Proving the ground-state spin of a seven-site cluster with 12 bonds as the repulsion varies

The seven sites have one orbital each, and the 12 bonds are 1–2–…–7, 1–4, 1–7, 2–5, 3–5, 3–7 and 4–7. The Hamiltonian is H = −t Σ hᵢⱼ + U Σ nᵢ↑nᵢ↓, where hᵢⱼ = Σσ (c†ᵢσ cⱼσ + h.c.) hops along a bond. Here t = 1, so energies are in units of t.

E(S) is the finite model's lowest energy with four electrons and total spin S. Which spin is lowest at each point of 0.25 ≤ U ≤ 1.5?

Lower bounds are rounded down, intervals where the spin is proved are rounded inwards, and those that contain a crossing outwards. Percentages come from the printed intervals.

The one-electron levels are −3.569, −0.802, −0.636, 0, 0.555, 2.204 and 2.247, so four free electrons close a shell below a gap of 0.166. Values on a grid prove nothing in between, but each E is a minimum of functions linear in U, and so is concave. It therefore lies above the chord through any two lower bounds, between their points, and below the straight line ⟨H(U)⟩ of any one trial state, whose slope is that state's number of doubly occupied sites. The lower bounds below come from verified Cholesky factorizations (the numbers of multiplets are 196 for S = 0 and 210 for S = 1; 0.2 s in all), and the lines from the lowest state at each point, rounded upwards.

U | E(0) ≥ | line above E(0) | E(1) ≥ | line above E(1) | other spins ≥
0.25 | −8.5801 | −8.7347 + 0.6188U | −8.4783 | −8.5729 + 0.3788U | −5.0064
0.75 | −8.2965 | −8.6852 + 0.5184U | −8.2976 | −8.5558 + 0.3444U | −5.0064
0.8 | −8.2708 | −8.6782 + 0.5094U | −8.2805 | −8.5532 + 0.3411U | −5.0064
1.5 | −7.9538 | −8.5575 + 0.4026U | −8.0573 | −8.5034 + 0.2975U | −5.0064

The lines above E(1) from U = 0.8 and 1.5 meet at U ≈ 1.1422, at a height of −8.1636. The nearest rival chord, under E(0), is at −8.1158 there and clears both ends too, so S = 1 on that whole interval. The points were chosen one at a time, each near the middle of a long stretch that was still open. Using every interval's chords and the lines from its two ends, they decide this much:

point added | proved | share of the range left open
0.25 and 1.5 | S = 0 on (0.25, 0.61); S = 1 on (1, 1.5) | 31%
0.8 | S = 0 on (0.25, 0.734); S = 1 on (0.757, 1.5) | 1.8%
0.75 | S = 0 on (0.25, 0.7423); S = 1 on (0.7456, 1.5) | 0.26%

The singlet and the triplet cross somewhere in 0.7423 ≤ U ≤ 0.7456. At U = 0.75 their lines' slopes are 0.5184 and 0.3444, so raising U favours the triplet.